The ground-state spin of V₁₀Cr₄ as a triangulated polyhedron with 14 vertices

Sites 1, 3, 9, 12 are Cr³⁺ (s = 3/2); sites 2, 4…8, 10, 11, 13, 14 are V⁴⁺ (s = 1/2). H = Σ J Sᵢ·Sⱼ over 36 bonds (model values, cm⁻¹):
J = 120 on 2–4, 2–6, 10–11, 11–13
J = 30 on 1–4, 1–5, 1–6, 3–4, 3–6, 3–7, 8–9, 9–10, 9–13, 10–12, 12–13, 12–14
J = 20 on 4–5, 4–7, 4–8, 5–6, 5–8, 5–10, 5–14, 6–7, 6–14, 7–8, 7–13, 7–14, 8–10, 8–13, 10–14, 13–14
J = 10 on 1–2, 2–3, 9–11, 11–12
Without diagonalizing, which total spin from 0 to 11 has the least energy E(S)? M is the total Sᶻ.

Bounds are rounded outwards (lower ones down, upper ones up) unless marked “about”. Differences and the percentage come from the printed bounds.

Lieb–Mattis fails on the loop 1–2–4–1, with its 3 antiferromagnetic bonds. A best collinear state turns 4, 5, 6, 7, 9, 11, 12 down and frustrates 12 bonds, for an energy −500 + 2×70 = −360 and |M| = 0. A matrix-product state certifies E(0) ≤ −535.96. Any sector with a lower bound above that is out.

Split H − 60M into solvable pieces and their symmetry images, whose minima add up to a lower bound. S(A) sums the spins on the sites A, and a ⊗ b → c gives the sizes of two spins and of their sum. M′ is a piece's own M:
  100 S₂·S(4,6) is least at 1/2 ⊗ 1 → 1/2: 100×(−1) = −100; likewise S₁₁·S(10,13)
  10 S₄·S(1,2,3,8) is least at 1/2 ⊗ 4 → 7/2: 10×(−2.5) = −25; likewise S₆·S(1,2,3,14), S₁₀·S(5,9,11,12) and S₁₃·S(7,9,11,12)
  2.5 S(1,2,4)² − 7.5M′ is least at spin 1/2: 2.5×0.75 − 7.5×(1/2) = −1.875 [8 images]
  7.5 S(1,4,5)² − 22.5M′ is least at spin 1/2: 7.5×0.75 − 22.5×(1/2) = −5.625 [8 images]
  2.5 S(4,5,8)² is least at spin 1/2: 2.5×0.75 = 1.875 [8 images]
  10 S(5,7)·S(8,14) − 15M′ is least at 1 ⊗ 1 → 1: 10×(−1) − 15×1 = −25
Bonds in several pieces get their full J: 2×5 = 10 on 1–2; 15 + 10 + 5 = 30 on 1–4; 2×15 = 30 on 1–5; 100 + 10 + 2×5 = 120 on 2–4; 15 + 5 = 20 on 4–5; 10 + 2×5 = 20 on 4–8, 5–8 (and bonds equivalent by symmetry). The pieces' fields total 2×22.5 + 2×7.5 = 60 on 1, 3, 4, 6, 9, 10, 12, 13; 4×7.5 = 30 on 2, 11; 2×22.5 + 15 = 60 on 5, 7, 8, 14. The field missing on single spins costs at most 2×30×(1/2) = 30. Subtract the squares' s(s+1) terms, 465. The sum is −2×100 − 4×25 − 8×1.875 − 8×5.625 + 8×1.875 − 25 − 30 − 465 = −865, so at M = S, E(S) ≥ −865 + 60S. That reaches −535.96 at S ≈ 5.48, and excludes S ≥ 6.

A moment bound minimizes ⟨H⟩ requiring only ⟨O†O⟩ ≥ 0 for spin polynomials O of a given degree, and that S² acts as S(S+1) in the moments used. Optimality adds two facts about a sector's lowest state: ⟨[H, Sᵢ·Sⱼ×Sₖ]⟩ = 0, and ⟨[O, [H, O]]⟩ ≥ 0 for O = Σ c Sᵢ·Sⱼ. Certified bounds on E(S) (costs are for S = 0), with a dash where one wasn't run:
S | multiplets | degree 1 (22 moments, <0.1 s) ≥ | degree 2 (549, 0.5 s) ≥ | + optimality (549, 1 s) ≥ | trial ≤
0 | 2210 | −896.66 | −537.84 | −536.97 | −535.96
1 | 5914 | −893.48 | −536.41 | −535.08 | −533.49
2 | 7826 | −886.80 | −532.16 | – | –
3 | 7706 | −875.95 | −524.38 | – | –
4 | 6123 | −859.84 | −504.45 | – | –
5 | 4015 | −836.66 | −467.61 | – | –
The spins not listed are already excluded.

Degree 1 removes none; degree 2 removes S = 2 to 5; optimality removes S = 1. E(0) is enclosed to 1.01 cm⁻¹ (0.19% of 535.96). So the ground state has S = 0, as the collinear state suggests. The lowest level of another spin lies between −535.08 + 535.96 = 0.88 and −533.49 + 536.97 = 3.48 cm⁻¹ higher. In H − hM, no higher spin crosses before h = 0.88 cm⁻¹, about 0.94 T at g = 2 (0.9337 cm⁻¹ per tesla).

Uncertified, symmetrized ⟨Sᵢ·Sⱼ⟩ at S = 0 in the last relaxation (trial state in brackets), for one bond of each symmetry class: 0.49 (0.49) on 1–2, −0.74 (−0.73) on 1–4, −1.19 (−1.18) on 1–5, −0.48 (−0.48) on 2–4, 0.17 (0.17) on 4–5, −0.17 (−0.17) on 4–8, −0.22 (−0.22) on 5–8.